The transverse-field Ising model on a heptagonal antiprism, at Γ = 1

With Pauli matrices on 14 sites, H = C − Γ Σ Xᵢ and C = Σ J ZᵢZⱼ over 28 bonds:
J = −1 on the path 1–2–…–14, 1–7, 1–8, 1–9, 2–9, 2–10, 3–10, 3–11, 4–11, 4–12, 5–12, 5–13, 6–13, 6–14, 7–14, 8–14
Bound the lowest energy E₀.

Bounds are rounded outwards (lower ones down, upper ones up), and the values g(b) are rounded down before they are summed. Errors come from the printed bounds.

C is least, −28, in 2 configurations, such as all up. So −28 − 14×1 = −42 ≤ E₀ ≤ −28. Give each site half of its bonds' energy, of size at most ½Σ|J|. Xᵢ anticommutes with that, so E₀ ≥ −14×√(1² + 2²) ≥ −31.305.

No off-diagonal element is positive, so E₀ ≥ min Hψ/ψ over configurations, for any ψ > 0 (Barta). Take ψ = r^(C/2) with r = 0.623. If flipping site i raises C by 2bᵢ, then Hψ/ψ = Σ g(bᵢ) with g(b) = −b/2 − 0.623ᵇ, which is at least −2.151 at b = 4, −1.389 at 2, −1 at 0, −1.577 at −2, −4.639 at −4. The worst configuration at each value of C:
C | configurations | down spins of the worst | Hψ/ψ
−28 | 2 | {} | 14g(4) ≥ −30.114
−20 | 28 | {1} | 9g(4) + 4g(2) + g(−4) ≥ −29.554
−16 | 182 | {1,8} | 8g(4) + 2g(2) + 2g(0) + 2g(−2) ≥ −25.14
−12 | 406 | {2,8} | 6g(4) + 4g(2) + 2g(0) + 2g(−4) ≥ −29.74
−8 | 1526 | {1,6,8} | 5g(4) + 3g(2) + 2g(0) + 3g(−2) + g(−4) ≥ −26.292
−4 | 3066 | {2,6,8} | 3g(4) + 4g(2) + 4g(0) + 3g(−4) ≥ −29.926
0 | 4818 | {2,4,8,10} | 2g(4) + 4g(2) + 2g(0) + 4g(−2) + 2g(−4) ≥ −27.444
4 | 4592 | {2,4,6,8} | 4g(2) + 6g(0) + 4g(−4) ≥ −30.112
8 | 1666 | {1,4,6,8,10} | 2g(2) + 5g(0) + 4g(−2) + 3g(−4) ≥ −28.003
12 | 98 | {1,3,6,8,10,12} | 4g(0) + 8g(−2) + 2g(−4) ≥ −25.894
So Barta's bound is E₀ ≥ −30.114.

The eigenvector certifies −29.75966 ≤ E₀ ≤ −29.75965. It has mean X ≈ 0.25, and weight ≈ 0.80 on the 2 minima of C. Optimized Barta and Rayleigh bounds, with sizes counted after symmetry, and errors from that upper end relative to the 1.75965 that it gains below −28:
  log ψ ∝ C (1 parameter): −30.109 (20%) and −29.277 (27%)
  a weight per bond (2 parameters): −30.109 (20%) and −29.338 (24%)
  + ZᵢZⱼ at distance 2 (4 parameters): −29.914 (8.8%) and −29.671 (5.0%)
  + all ZᵢZⱼ (7 parameters): −29.867 (6.1%) and −29.716 (2.5%)
  + any function of each bᵢ (9 parameters, 0.2 s): −29.775 (0.87%) and −29.748 (0.66%)
Minimizing ⟨H⟩ subject only to ⟨O†O⟩ ≥ 0 needs no enumeration. It gives −29.999 (14%; 22 moments) with O spanned by 1 and single Paulis, −29.999 (14%; 51 moments) with bond ZZ too and −29.7668 (0.41%; 357 moments, 1 s) with all bond strings.

The two simple lower bounds at other fields, each retuned:
Γ | anticommutation ≥ | r | Barta ≥ | E₀ ≤
0.25 | −28.22 | 0.43 | −28.12 | −28.10
3 | −50.48 | 0.8281 | −47.76 | −45.38
10 | −142.78 | 0.9489 | −141.52 | −140.75